# A lower bound from separate bonds, with squares for the couplings between them: 6 electrons in 5 orbitals of oxaziridine

Oxaziridine (CH₃NO, SMILES C1NO1). Bond lengths in Å: C–O 1.38; C–H4 1.09. We keep 6 electrons in 5 atom-centred combinations of RHF/def2-SVP orbitals, and freeze the other 18. They are 1 = sp(C→H4), 2 = s(H4), 3 = sp(C→O), 4 = sp(O→C), 5 = p(O). Only the Coulomb integrals (pp|qq) and the larger exchange integrals (pq|pq) are kept, and the mean field of the others is included in h.

H = Σ h_pq E_pq + ½ Σ (pq|rs) (E_pq E_rs − δ_qr E_ps), where E_pq = a†_p↑ a_q↑ + a†_p↓ a_q↓. It is defined by these rounded integrals, in units of 10 millihartree, with h_pq = h_qp and (pq|rs) = (qp|rs) = (rs|pq). Any others are zero.
h11 = −264, h22 = −198, h33 = −275, h44 = −353, h55 = −316, h12 = −40, h13 = −5, h14 = −5, h15 = −9, h23 = −2, h24 = −4, h25 = 2, h34 = −42
(11|11) = 83, (11|22) = 51, (11|33) = 64, (11|44) = 38, (11|55) = 33, (22|22) = 80, (22|33) = 38, (22|44) = 26, (22|55) = 24, (33|33) = 75, (33|44) = 52, (33|55) = 42, (44|44) = 101, (44|55) = 77, (55|55) = 79
(13|13) = 6, (45|45) = 7

Proved bounds are rounded outwards, the gaps between them come from the printed numbers, and a number after “at most” is rounded up. Means, estimates and other approximate numbers below are rounded one at a time, so a list of them can miss its exact total in the last digit, and one that shows as zero may just be small. The bounds and gains that are used to compare choices come from unrounded coefficients, so a proof with rounded ones can differ from them. Choices that are combined are tuned again together, so their gains do not simply add.

The aim is to bound the lowest energy E of 6 electrons from below, while solving nothing larger than two orbitals. Write E12 for E_pq with p = 1 and q = 2, n1 = E11, T12 = E12 + E21, d1 = n1 (n1 − 1)/2 for double occupation, and |X|² = X†X.

An exchange integral K = (pq|pq) contributes −½ K n_p n_q − 2K S_p·S_q + K P_pq to H, where S_p is the spin in orbital p and P_pq = (E_pq² + E_qp²)/2 moves a pair. Between fragments, count its first term as part of the Coulomb repulsion.

## Choosing the fragments

Keep together pairs of orbitals that form bonds in the Hartree–Fock state, and give each fragment the number of electrons that it has there, rounded:
A: orbitals 1 and 2, joined by h12 = −40, with two electrons
B: orbitals 3 and 4, joined by h34 = −42, with two electrons
C: orbital 5, with two electrons
Solving each bond in the mean field of the rest gives occupations near m = (1.1, 0.9, 0.7, 1.3, 2). The potential that these put on each orbital from the other fragments is (158.1, 108.4, 185.3, 212.2, 182.85). Measure each fragment's excess of electrons Q, and each bond's dipole D, from them:
QA = n1 + n2 − 2, QB = n3 + n4 − 2, QC = n5 − 2
DA = (n1 − n2)/2 − 0.1, DB = (n3 − n4)/2 + 0.3

Then, with the mean field's double counting as the constant,
H = −521.37 + HA + HB + HC + W − 5 T13 − 5 T14 − 9 T15 − 2 T23 − 4 T24 + 2 T25 − 12 S1·S3 + 6 P13 − 14 S4·S5 + 7 P45
HA = −105.9 n1 − 89.6 n2 + 83 d1 + 80 d2 + 51 n1 n2 − 40 T12
HB = −89.7 n3 − 140.8 n4 + 75 d3 + 101 d4 + 52 n3 n4 − 42 T34
HC = −133.15 n5 + 79 d5
W = 40.75 QA QB + 28.5 QA QC + 17.5 QA DB + 57.75 QB QC + 17.5 QB DA + 9 QC DA − 31.5 QC DB + 11 DA DB

## A trial state

Each bond's lowest singlet comes from a 3 × 3 matrix. With the electrons created in the order of their orbitals, up before down, the fragments' states are close to
φA = 48|20⟩ + 50|↑↓⟩ − 50|↓↑⟩ + 36|02⟩, with ⟨HA⟩ ≈ −211.61 and ⟨DA²⟩ ≈ 0.41
φB = 24|20⟩ + 42|↑↓⟩ − 42|↓↑⟩ + 50|02⟩, with ⟨HB⟩ ≈ −251.90 and ⟨DB²⟩ ≈ 0.38
φC = |2⟩, with ⟨HC⟩ ≈ −187.30
From the unrounded means, their product Φ has an energy of about −1172.17. Mixing in a little of what the couplings do to it, in amounts that are tuned numerically with the whole of H, gives
ψ = (1 − 0.05 DA DB + 0.02 E13 + 0.02 E14 + 0.08 E15 + 0.01 E24 − 0.04 E25 + 0.01 E31) Φ
and summing exactly over its determinants shows that E ≤ −1173.55.

## A first bound

Each T lies between −2 and 2, so the hops between fragments contribute at least −54. Each P_pq − 2 S_p·S_q is at least −1, as its two parts act on different occupations, so the exchange contributes at least −13. W has only cross terms, and since 2xy ≥ −x² − y², it becomes a sum of squares once enough of each Q² and D² is added. What is added is subtracted from that fragment's Hamiltonian. The amounts are tuned numerically. A Q² costs nothing so long as the fragment still prefers its own number of electrons, but a D² costs its mean value, so the tuning keeps those small.

Completing squares exactly, with the last Q eliminated, confirms that
W + 45.1 QA² + 24.5 QB² + 48.7 QC² + 7.6 DA² + 16.4 DB² ≥ 0.
Subtract from each fragment's Hamiltonian all the terms that were added for it to complete squares, and also μQ, with μ = 4, which changes nothing as the Q add up to zero. Its lowest levels with each number of electrons, rounded down, are then these.

| fragment | 0 | 1 | 2 | 3 | 4 |
| --- | --- | --- | --- | --- | --- |
| A | −172.48 | −181.51 | −214.76 | −201.26 | −212.48 |
| B | −91.48 | −188.12 | −258.45 | −230.52 | −184.48 |
| C | −186.80 | −177.85 | −187.30 | none | none |

Adding the lowest of each gives E ≥ −521.37 − 54 − 13 − 214.76 − 258.45 − 187.3 = −1248.88.

The lower bound is at most 75.33 below the upper bound. Evaluating each nonnegative part in ψ shows where that slack lies.

| part | slack |
| --- | --- |
| the bound on the hops | 51.49 |
| the bound on the exchange | 13.00 |
| the quadratic form | 10.04 |
| fragment A, above its lowest level | 0.30 |
| fragment B, above its lowest level | 0.37 |
| fragment C, above its lowest level | 0.13 |

## What to improve

The couplings lower the energy from Φ to ψ by only about 1.38, as they act at second order, while this bound pays for them at first order. The cure is to use squares whose large part gives zero on Φ.

For the hops, it may help to use each bond's bonding and antibonding orbitals, which are nearly full and nearly empty unless the bond is stretched. Name them after the bond, with a star for antibonding. Before normalizing, simple ones are
A = (1, 1) and A* = (1, −1) on orbitals 1 and 2, with ⟨nA*⟩ ≈ 0.02 in φA
B = (3, 4) and B* = (4, −3) on orbitals 3 and 4, with ⟨nB*⟩ ≈ 0.01 in φB
Between the normalized orbitals, the hops are
−(57/√50) T(A, B) − (1/√50) T(A, B*) − (13/√50) T(A*, B) − (9/√50) T(A*, B*) − (7/√2) T(A, 5) − (11/√2) T(A*, 5)

With the best coefficients, better squares would gain this much (computed, not proved).

| better squares for | gain |
| --- | --- |
| the hops as they stand | 33.97 |
| the hops in terms of bonding and antibonding orbitals | 47.95 |
| the exchange | 11.60 |
| the dipoles | 9.19 |

Combined with the exchange and the dipoles, the two ways of treating the hops would gain about 57.76 and 71.16 in all, when tuned together. Treat the hops in terms of bonding and antibonding orbitals, the exchange and the dipoles.

Besides rounding, two things can make a proof fall short: its tuning leaves safety margins, and it doesn't split a coupling between two fragments if either unrounded part would be under a fifth of it.

## Squares for the hops that Pauli's principle blocks

A hop τ T between two nearly full orbitals p and q can hardly act. Summing over spin, |α a_p† − τ a_q†|²/α = τ T_pq + α (2 − n_p) + (τ²/α)(2 − n_q), in which both new terms nearly vanish on Φ. Between two nearly empty orbitals, use |α a_p + τ a_q|²/α in the same way. With α tuned, and rounding up,
−(57/√50) T(A, B) + 7.17(2 − nA) + 9.07(2 − nB) ≥ 0
−(9/√50) T(A*, B*) + 1.16 nA* + 1.4 nB* ≥ 0
−(7/√2) T(A, 5) + 4.65(2 − nA) + 5.27(2 − n5) ≥ 0

## Squares for the charge transfer

Let [Q > 0] and [Q < 0] project on too many and too few electrons in the fragment of orbital p. Removing an electron from p either starts from Q > 0 or ends at Q < 0, so, summing over spin,
|α a_p [Q > 0] + τ a_q|²/α + |α′ a_p† [Q < 0] − τ a_q†|²/α′ = τ T_pq + α n_p [Q > 0] + (τ²/α) n_q + α′ (2 − n_p) [Q < 0] + (τ²/α′)(2 − n_q).
The terms with α and α′ act only on ionized fragments, whose levels have room to come down. A hop's coefficient can be split into a part τ for each of its ends, to use the room in both fragments. With tuned values, and rounding up,
−(1/√50) T(A, B*) + 0.16 nA [QA > 0] + 0.13 nB* + 3.2(2 − nA) [QA < 0] + 0.01(2 − nB*) ≥ 0
−(13/√50) T(A*, B) + 2.5 nB [QB > 0] + 1.36 nA* + 31(2 − nB) [QB < 0] + 0.11(2 − nA*) ≥ 0
−(7/√2) T(A*, 5) + 28 nA* [QA > 0] + 0.88 n5 + 18(2 − nA*) [QA < 0] + 1.37(2 − n5) ≥ 0
−(4/√2) T(A*, 5) + 16(2 − n5) [QC < 0] + 0.5(2 − nA*) ≥ 0

## Squares for the exchange

The spin S_p of one orbital in a bond turns the bond's singlet into its triplet. So does the anti-Hermitian spin current S_pq − S_qp, where S_pq = ½ a_p† σ a_q with σ the Pauli matrices. A combination Y of the two annihilates the singlet if, apart from its sign, the current's coefficient is the covalent amplitude divided by the sum of the ionic ones. Rounding that gives
Y1 = S1 − 0.6(S12 − S21)
Y3 = S3 − 0.57(S34 − S43)
Y4 = S4 + 0.57(S34 − S43)

The spin of a filled or empty orbital gives zero on Φ as it is, so there Y_p = S_p. For a spin S_r in another fragment, summing over components, |α Y_p + ½ τ S_r|²/α = τ S_p·S_r + α |Y_p|² + (τ²/4α) S_r², and α can grow until an excited level of p's fragment comes down to its ground state. With tuned values, and rounding up,
−8 S1·S3 + 23|Y1|² + 0.7 S3² ≥ 0
−4 S1·S3 + 11|Y3|² + 0.37 S1² ≥ 0
−14 S4·S5 + 8.66|Y4|² + 5.66 S5² ≥ 0

Removing a pair from orbital p, with b_p = a_p↓ a_p↑, either starts from Q > 0 in its fragment or ends at Q < −1. With brackets for the projectors on these, and e_p = 1 − n_p + d_p for an empty orbital, the squares |α b_p [Q > 0] + τ b_q|²/α + |α′ b_p† [Q < −1] + τ b_q†|²/α′ give, after rounding up,
6 P13 + 10.4 d1 [QA > 0] + 3.47 d3 + 85 e1 [QA < −1] + 0.43 e3 ≥ 0
7 P45 + 24.1 e5 [QC < −1] + 2.04 e4 ≥ 0

## Squares for the dispersion

Give half of each product of two dipoles to each of its bonds. The terms of W with a dipole are then Σ D V, where the fields are
VA = 17.5 QB + 9 QC + 5.5 DB
VB = 17.5 QA − 31.5 QC + 5.5 DA
D doesn't vanish on a bond's state φ, but the anti-Hermitian current E_pq − E_qp excites φ in nearly the same way. So R = D + y (E_pq − E_qp) nearly annihilates it, when y minimizes the length of Rφ:
RA = DA − 0.41(E12 − E21), with ⟨|RA|²⟩ ≈ 0.001 in φA
RB = DB − 0.4(E34 − E43), with ⟨|RB|²⟩ ≈ 0.003 in φB
The current drops out of the cross term of the square w |R + V/2w|² = w |R|² + D V + V²/4w, because it commutes with V. That replaces D V by −V²/4w, a polarization energy, and subtracts w |R|² from the bond's Hamiltonian. So w can grow until that brings one of the bond's other levels down to φ. Tuning all the coefficients together gives w = 20 for A and w = 45.9 for B. What is left of W is its terms with two Q, which we call W′.

## The improved bound

Completing squares exactly, with the last Q eliminated, confirms that
W′ − VA²/80 − VB²/183.6 + 16.5 QA² + 35.6 QB² + 31.3 QC² + 0.8 DA² + 0.7 DB² ≥ 0.
Subtract from each fragment's Hamiltonian all the terms that were added for it to complete squares, and also μQ, with μ = 4, which changes nothing as the Q add up to zero. Its lowest levels with each number of electrons, rounded down, are then these.

| fragment | 0 | 1 | 2 | 3 | 4 |
| --- | --- | --- | --- | --- | --- |
| A | −210.47 | −212.23 | −213.80 | −212.64 | −169.97 |
| B | −221.23 | −250.66 | −253.61 | −253.07 | −243.13 |
| C | −186.58 | −188.22 | −189.06 | none | none |

Adding the lowest of each gives E ≥ −521.37 − 213.8 − 253.61 − 189.06 = −1177.84.

The lower bound is at most 4.29 below the upper bound. Evaluating each nonnegative part in ψ shows where that slack lies.

| part | slack |
| --- | --- |
| the squares for T(A, B) | 0.32 |
| the squares for T(A, B*) | 0.02 |
| the squares for T(A*, B) | 0.19 |
| the squares for T(A*, B*) | 0.06 |
| the squares for T(A, 5) | 0.27 |
| the squares for T(A*, 5) | 0.84 |
| the squares for S1·S3 | 0.48 |
| the squares for P13 | 0.55 |
| the squares for S4·S5 | 0.06 |
| the squares for P45 | 0.18 |
| the square with RA | 0.11 |
| the square with RB | 0.32 |
| the quadratic form | 0.45 |
| fragment A, above its lowest level | 0.19 |
| fragment B, above its lowest level | 0.24 |
| fragment C, above its lowest level | 0.01 |

## Result

So −1177.84 ≤ E ≤ −1173.55 is proved for this Hamiltonian. The window is 4.29 wide (about 43 millihartree). Diagonalizing in floating point gives E ≈ −1173.75, which isn't part of the proof.

# The same method for 6 electrons in 5 orbitals of oxaziridine with its C–O bond stretched to 1.80 Å

Oxaziridine (CH₃NO, SMILES C1NO1), with its C–O bond stretched from 1.38 to 1.80 Å. Bond lengths in Å: C–H4 1.08. We keep 6 electrons in 5 atom-centred combinations of RHF/def2-SVP orbitals, and freeze the other 18. They are 1 = sp(C→H4), 2 = s(H4), 3 = p(C), 4 = p(O), 5 = p′(O). Only the Coulomb integrals (pp|qq) and the larger exchange integrals (pq|pq) are kept, and the mean field of the others is included in h. Off-diagonal elements of h that are smaller than 20 millihartree are dropped.

H = Σ h_pq E_pq + ½ Σ (pq|rs) (E_pq E_rs − δ_qr E_ps), where E_pq = a†_p↑ a_q↑ + a†_p↓ a_q↓. It is defined by these rounded integrals, in units of 10 millihartree, with h_pq = h_qp and (pq|rs) = (qp|rs) = (rs|pq). Any others are zero.
h11 = −232, h22 = −185, h33 = −230, h44 = −299, h55 = −299, h12 = −41, h14 = −4, h15 = −3, h23 = −2, h34 = −14
(11|11) = 83, (11|22) = 51, (11|33) = 60, (11|44) = 28, (11|55) = 27, (22|22) = 81, (22|33) = 37, (22|44) = 22, (22|55) = 22, (33|33) = 61, (33|44) = 36, (33|55) = 34, (44|44) = 79, (44|55) = 71, (55|55) = 79
(13|13) = 6, (45|45) = 4

The aim is to bound the lowest energy E of 6 electrons from below, while solving nothing larger than two orbitals.

## Choosing the fragments

Keep together pairs of orbitals that form bonds in the Hartree–Fock state, and give each fragment the number of electrons that it has there, rounded:
A: orbitals 1 and 2, joined by h12 = −41, with two electrons
B: orbitals 3 and 4, joined by h34 = −14, with two electrons
C: orbital 5, with two electrons
Solving each bond in the mean field of the rest gives occupations near m = (1.1, 0.9, 0.6, 1.4, 2). The potential that these put on each orbital from the other fragments is (127.4, 97, 164, 188.6, 166.5). Measure each fragment's excess of electrons Q, and each bond's dipole D, from them:
QA = n1 + n2 − 2, QB = n3 + n4 − 2, QC = n5 − 2
DA = (n1 − n2)/2 − 0.1, DB = (n3 − n4)/2 + 0.4

Then, with the mean field's double counting as the constant,
H = −461.44 + HA + HB + HC + W − 4 T14 − 3 T15 − 2 T23 − 12 S1·S3 + 6 P13 − 8 S4·S5 + 4 P45
HA = −104.6 n1 − 88 n2 + 83 d1 + 81 d2 + 51 n1 n2 − 41 T12
HB = −66 n3 − 110.4 n4 + 61 d3 + 79 d4 + 36 n3 n4 − 14 T34
HC = −132.5 n5 + 79 d5
W = 36 QA QB + 24.5 QA QC + 22 QA DB + 51.5 QB QC + 13 QB DA + 5 QC DA − 35 QC DB + 14 DA DB

## A trial state

Each bond's lowest singlet comes from a 3 × 3 matrix. With the electrons created in the order of their orbitals, up before down, the fragments' states are close to
φA = 49|20⟩ + 50|↑↓⟩ − 50|↓↑⟩ + 35|02⟩, with ⟨HA⟩ ≈ −210.55 and ⟨DA²⟩ ≈ 0.40
φB = 11|20⟩ + 38|↑↓⟩ − 38|↓↑⟩ + 50|02⟩, with ⟨HB⟩ ≈ −163.07 and ⟨DB²⟩ ≈ 0.29
φC = |2⟩, with ⟨HC⟩ ≈ −186.00
From the unrounded means, their product Φ has an energy of about −1021.08. Mixing in a little of what the couplings do to it, in amounts that are tuned numerically with the whole of H, gives
ψ = (1 − 0.09 DA DB + 0.02 E14 + 0.02 E15 + 0.02 E41) Φ
and summing exactly over its determinants shows that E ≤ −1021.36.

## A first bound

Each T lies between −2 and 2, so the hops between fragments contribute at least −18. Each P_pq − 2 S_p·S_q is at least −1, as its two parts act on different occupations, so the exchange contributes at least −10.

Completing squares exactly, with the last Q eliminated, confirms that
W + 46.1 QA² + 18.3 QB² + 48.7 QC² + 7 DA² + 21 DB² ≥ 0.
Subtract from each fragment's Hamiltonian all the terms that were added for it to complete squares, and also μQ, with μ = 5, which changes nothing as the Q add up to zero. Its lowest levels with each number of electrons, rounded down, are then these.

| fragment | 0 | 1 | 2 | 3 | 4 |
| --- | --- | --- | --- | --- | --- |
| A | −174.47 | −180.92 | −213.46 | −199.35 | −211.67 |
| B | −66.56 | −129.77 | −169.78 | −169.31 | −155.36 |
| C | −184.80 | −176.20 | −186.00 | none | none |

Adding the lowest of each gives E ≥ −461.44 − 18 − 10 − 213.46 − 169.78 − 186 = −1058.68.

The lower bound is at most 37.32 below the upper bound.

| part | slack |
| --- | --- |
| the bound on the hops | 17.81 |
| the bound on the exchange | 10.00 |
| the quadratic form | 8.65 |
| fragment A, above its lowest level | 0.20 |
| fragment B, above its lowest level | 0.65 |
| fragment C, above its lowest level | 0.00 |
| rounding of the total and of the rows above | 0.01 |

## What to improve

The couplings lower the energy from Φ to ψ by only about 0.28, as they act at second order, while this bound pays for them at first order.

For the hops, it may help to use each bond's bonding and antibonding orbitals, which are nearly full and nearly empty unless the bond is stretched. Before normalizing, simple ones are
A = (1, 1) and A* = (1, −1) on orbitals 1 and 2, with ⟨nA*⟩ ≈ 0.03 in φA
B = (1, 2) and B* = (2, −1) on orbitals 3 and 4, with ⟨nB*⟩ ≈ 0.07 in φB
Between the normalized orbitals, the hops are
−(10/√10) T(A, B) − (6/√10) T(A*, B) + (8/√10) T(A*, B*) − (3/√2) T(A, 5) − (3/√2) T(A*, 5)

With the best coefficients, better squares would gain this much (computed, not proved).

| better squares for | gain |
| --- | --- |
| the hops as they stand | 12.62 |
| the hops in terms of bonding and antibonding orbitals | 15.82 |
| the exchange | 8.56 |
| the dipoles | 7.66 |

Combined with the exchange and the dipoles, the two ways of treating the hops would gain about 30.22 and 32.65 in all, when tuned together. Treat the hops in terms of bonding and antibonding orbitals, the exchange and the dipoles.

## Squares for the hops that Pauli's principle blocks

With α tuned, and rounding up,
−(10/√10) T(A, B) + 5.71(2 − nA) + 1.76(2 − nB) ≥ 0
(8/√10) T(A*, B*) + 5.7 nA* + 1.13 nB* ≥ 0
−(3/√2) T(A, 5) + 3.3(2 − nA) + 1.37(2 − n5) ≥ 0

## Squares for the charge transfer

With tuned values, and rounding up,
−(4/√10) T(A*, B) + 9 nA* [QA > 0] + 0.18 nB + 5(2 − nA*) [QA < 0] + 0.32(2 − nB) ≥ 0
−(2/√10) T(A*, B) + 0.37 nB [QB > 0] + 1.1 nA* + 9.6(2 − nB) [QB < 0] + 0.05(2 − nA*) ≥ 0
−(3/√2) T(A*, 5) + 15 nA* [QA > 0] + 0.3 n5 + 7.4(2 − nA*) [QA < 0] + 0.61(2 − n5) ≥ 0

## Squares for the exchange

The spin S_p of one orbital in a bond turns the bond's singlet into its triplet. So does the anti-Hermitian spin current S_pq − S_qp, where S_pq = ½ a_p† σ a_q with σ the Pauli matrices. A combination Y of the two annihilates the singlet if, apart from its sign, the current's coefficient is the covalent amplitude divided by the sum of the ionic ones. Rounding that gives
Y1 = S1 − 0.6(S12 − S21)
Y4 = S4 + 0.62(S34 − S43)

With tuned values, and rounding up,
−12 S1·S3 + 29|Y1|² + 1.25 S3² ≥ 0
−8 S4·S5 + 3.93|Y4|² + 4.08 S5² ≥ 0

Removing a pair from orbital p, with b_p = a_p↓ a_p↑, either starts from Q > 0 in its fragment or ends at Q < −1. With brackets for the projectors on these, and e_p = 1 − n_p + d_p for an empty orbital, the squares |α b_p [Q > 0] + τ b_q|²/α + |α′ b_p† [Q < −1] + τ b_q†|²/α′ give
6 P13 + 17.1 d1 [QA > 0] + 2.11 d3 + 74 e1 [QA < −1] + 0.49 e3 ≥ 0
4 P45 + 1.07 e5 [QC < −1] + 15 e4 ≥ 0

## Squares for the dispersion

The terms of W with a dipole are then Σ D V, where the fields are
VA = 13 QB + 5 QC + 7 DB
VB = 22 QA − 35 QC + 7 DA
D doesn't vanish on a bond's state φ, but the anti-Hermitian current E_pq − E_qp excites φ in nearly the same way. So R = D + y (E_pq − E_qp) nearly annihilates it, when y minimizes the length of Rφ:
RA = DA − 0.41(E12 − E21), with ⟨|RA|²⟩ ≈ 0.002 in φA
RB = DB − 0.32(E34 − E43), with ⟨|RB|²⟩ ≈ 0.023 in φB
Tuning all the coefficients together gives w = 25.4 for A and w = 27.7 for B.

## The improved bound

Completing squares exactly, with the last Q eliminated, confirms that
W′ − VA²/101.6 − VB²/110.8 + 19.8 QA² + 24.8 QB² + 41.7 QC² + 2.4 DA² + 1.1 DB² ≥ 0.
Subtract from each fragment's Hamiltonian all the terms that were added for it to complete squares, and also μQ, with μ = −7, which changes nothing as the Q add up to zero. Its lowest levels with each number of electrons, rounded down, are then these.

| fragment | 0 | 1 | 2 | 3 | 4 |
| --- | --- | --- | --- | --- | --- |
| A | −210.40 | −211.71 | −212.20 | −210.40 | −161.38 |
| B | −156.66 | −165.50 | −165.97 | −165.27 | −164.08 |
| C | −185.83 | −186.54 | −186.60 | none | none |

Adding the lowest of each gives E ≥ −461.44 − 212.2 − 165.97 − 186.6 = −1026.21.

The lower bound is at most 4.85 below the upper bound.

| part | slack |
| --- | --- |
| the squares for T(A, B) | 0.27 |
| the squares for T(A*, B) | 0.43 |
| the squares for T(A*, B*) | 0.24 |
| the squares for T(A, 5) | 0.10 |
| the squares for T(A*, 5) | 0.50 |
| the squares for S1·S3 | 0.49 |
| the squares for P13 | 0.28 |
| the squares for S4·S5 | 0.00 |
| the squares for P45 | 0.33 |
| the square with RA | 0.08 |
| the square with RB | 0.71 |
| the quadratic form | 0.97 |
| fragment A, above its lowest level | 0.16 |
| fragment B, above its lowest level | 0.29 |
| fragment C, above its lowest level | 0.00 |

## Result

So −1026.21 ≤ E ≤ −1021.36 is proved for this Hamiltonian. The window is 4.85 wide (about 48 millihartree). Diagonalizing in floating point gives E ≈ −1021.54, which isn't part of the proof.